The vorticity at which a superconducting disc nucleates in a non-uniform field

The linearized Ginzburg–Landau operator H = (−i∇ − A)² acts on the continuum disc r < 1, with ∂ψ/∂r = 0 at r = 1. The field is B = 2 − 8r², plus a line of 2/3 flux quanta at the centre, where ψ vanishes, so A_φ = (2/3)/r + r − 2r³. Which angular factor e^(imφ) has the lowest level E, and what is E?

Bounds are rounded outwards (lower ones down, upper ones up). Gaps come from the printed numbers.

The enclosed flux is Φ = 2/3 + r² − 2r⁴ quanta, and sector m has the potential (m − Φ)²/r². Since −1/3 ≤ Φ ≤ 19/24, any m < −1 or m > 1 has a higher potential everywhere than the nearer of those two, and can't be lowest. Put x = r² and write the radial function as r^|m − 2/3| f(x). For f > 0 obeying the boundary conditions, a sector's lowest level lies within the range of Hf/f (Barta). When its numerator and denominator are expanded in x^j(1 − x)^(n − j), with n the larger degree, Hf/f is a weighted mean of the ratios of their coefficients. Numerical solutions suggest separating the sectors at 1.6.

m = 1: Hf = [−12x f″ − 16f′ − (2 − 7x + 12x² − 12x³)f]/3, with f′(1) = −(1/6)f(1).
  f = 8 − 3x + x², f′ = −3 + 2x,
  Hf/f = (32 + 6x − 119x² + 139x³ − 48x⁴ + 12x⁵)/(24 − 9x + 3x²).
The ratios are 32/24 ≈ 1.33, 166/111 ≈ 1.50, 225/207 ≈ 1.09, 138/195 ≈ 0.71, 57/93 ≈ 0.61, 22/18 ≈ 1.22, all below 1.6.

m = −1: Hf = [−12x f″ − 32f′ + (10 − 17x − 12x² + 12x³)f]/3, with f′(1) = −(5/6)f(1).
  f = 11 − 5x, f′ = −5,
  Hf/f = (270 − 237x − 47x² + 192x³ − 60x⁴)/(33 − 15x).
The ratios are 270/33 ≈ 8.18, 843/117 ≈ 7.21, 862/153 ≈ 5.63, 467/87 ≈ 5.37, 118/18 ≈ 6.56, all above 1.6.

m = 0: Hf = [−12x f″ − 20f′ + (4 − 5x − 12x² + 12x³)f]/3, with f′(1) = −(1/3)f(1).
  f = 15 − x − 3x² + x³, f′ = −1 − 6x + 3x²,
  Hf/f = (80 + 113x − 319x² + 211x³ + 19x⁴ − 48x⁵ + 12x⁶)/(45 − 3x − 9x² + 3x³).
The ratios are 80/45 ≈ 1.78, 593/267 ≈ 2.22, 1446/651 ≈ 2.22, 1665/837 ≈ 1.99, 1068/600 ≈ 1.78, 392/228 ≈ 1.72, 68/36 ≈ 1.89, all above 1.6.

So the ground state has m = 1. Polynomials fitted to flatten Hf/f about the numerical energies, checked exactly, for it and for m = 0, which lies about 0.866 higher:
degree | E ≥ | E ≤ | m = 0 level ≥ | ≤ | E's gap/splitting | seconds
3 | 0.94 | 1.18 | 1.80 | 2.06 | 0.28 | 0.01
4 | 1.055 | 1.071 | 1.919 | 1.940 | 0.018 | 0.01
6 | 1.06313 | 1.06329 | 1.92953 | 1.92984 | 1.8e-4 | 0.02
8 | 1.0632056 | 1.0632081 | 1.9296840 | 1.9296871 | 2.9e-6 | 0.02

The candidate sectors' lowest levels are about 6.235 (m = −1), 1.92969 (m = 0) and 1.06321 (m = 1).

The lowest sector as B is scaled, with the flux line fixed:
factor | m | lower | upper
0.3 | 1 | 0.8630 | 0.8631
0.55 | 1 | 0.9159 | 0.9160
0.85 | 1 | 1.0069 | 1.0070
1 | 1 | 1.0632 | 1.0633
1.1 | 1 | 1.1046 | 1.1047